Extinction rate of branching run-and-tumble particles

Each site of an infinite chain is empty (0) or holds a particle (moving right, R, or left, L). Strings of adjacent sites change as follows:
R → 0 and L → 0 at rate 1 each
R0 → 0R and 0L → L0 at rate 0.5 each
R → L and L → R at rate 0.5 each
R0 → RR and 0L → LL at rate 0.5 each
Bound the gap α above the empty state: the supremum of the rates at which the mean particle number decays exponentially from every finite start.

Bounds are rounded outwards (lower ones down, upper ones up). Percentages come from the printed bounds.

Let [w] count the occurrences of a pattern w, with * for any site, and let a prime denote the expected rate of change. Empty sites can be eliminated, as in [R0] = [R] − [RL] − [RR]. Then
[L]′ = −[L] + 0.5[R] − 0.5[LL] − 0.5[RL]
[R]′ = 0.5[L] − [R] − 0.5[RL] − 0.5[RR]
[LL]′ = 0.5[L] − 4[LL] + 0.5[LR] + [L*L] − 0.5[LLL] − [LRL] + 0.5[RLL]
[RL]′ = 0.5[LL] − 3[RL] + 0.5[RR] + 2[R*L] − 2[RLL] − 2[RRL]
[RR]′ = 0.5[R] + 0.5[LR] − 4[RR] + [R*R] − [RLR] + 0.5[RRL] − 0.5[RRR]

Lower bounds. These equations need not close. It is enough to find a combination F, at least a multiple of the particle number, with F′ ≤ −γF in every finite configuration; then α ≥ γ.
- F = [L] + [R] has F′ = −0.5[L] − 0.5[R] − 0.5[LL] − [RL] − 0.5[RR]. On the configurations R, L, RR, RL, LR, LL, −F′/F is 0.50, 0.50, 0.75, 1.00, 0.50, 0.75. In general −F′ − 0.5F = 0.5[RR] + [RL] + 0.5[LL] ≥ 0, so α ≥ 0.5.
- F = 5[L] + 5[R] − [LL] − 2[RL] − [RR] = 4[R] + 4[L] + [0L] + [R0] has F′ = −3[L] − 3[R] + 0.5[LL] − [LR] + [RL] + 0.5[RR] − [L*L] + 0.5[LLL] + [LRL] − 4[R*L] − [R*R] + 3.5[RLL] + [RLR] + 3.5[RRL] + 0.5[RRR]. On the configurations R, L, RR, RL, LR, LL, −F′/F is 0.60, 0.60, 0.61, 0.63, 0.70, 0.61. In general −F′ − 0.6F = 0.1[RR] + 0.2[RL] + [LR] + 0.1[LL] + [R0R] + 4[R0L] + 0.5[RRR] + 0.5[RRL] + 0.5[RLL] + [L0L] + 0.5[LLL] ≥ 0, so α ≥ 0.6.

Upper bounds. Ending the process once its particles span more than 2 sites only speeds the decay. The shapes R, L, RR, RL, LR, LL then have the generator G = [[−2,0.5,0.5,0,0,0], [0.5,−2,0,0,0,0.5], [2,0,−4,0.5,0.5,0], [1,1,0.5,−3,0,0.5], [1,1,0.5,0,−5,0.5], [0,2,0,0.5,0.5,−4]]. The vector f = (3, 3, 3, 4, 2, 3) has −Gf = (3, 3, 3, 3, 1, 3) ≤ 1.00f, so α ≤ 1.00. Widths 1, 2, 3, 5, 7 with f optimized give 1.50, 0.982, 0.796, 0.677, 0.645 (the last in 2 s).

An F with F′ ≥ −γF likewise gives α ≤ γ. Linear programs over the patterns up to each length, verified in integers, give:
length | α ≥ | α ≤ | seconds
1 | 0.500 | 1.00 | 0.1
2 | 0.609 | 0.817 | 0.2
3 | 0.623 | 0.731 | 0.2
4 | 0.626 | 0.686 | 0.7
5 | 0.626 | 0.661 | 6

So 0.626 ≤ α ≤ 0.645, a width of 2.9% of the upper bound. Counts of single sites reach 78% of the upper bound.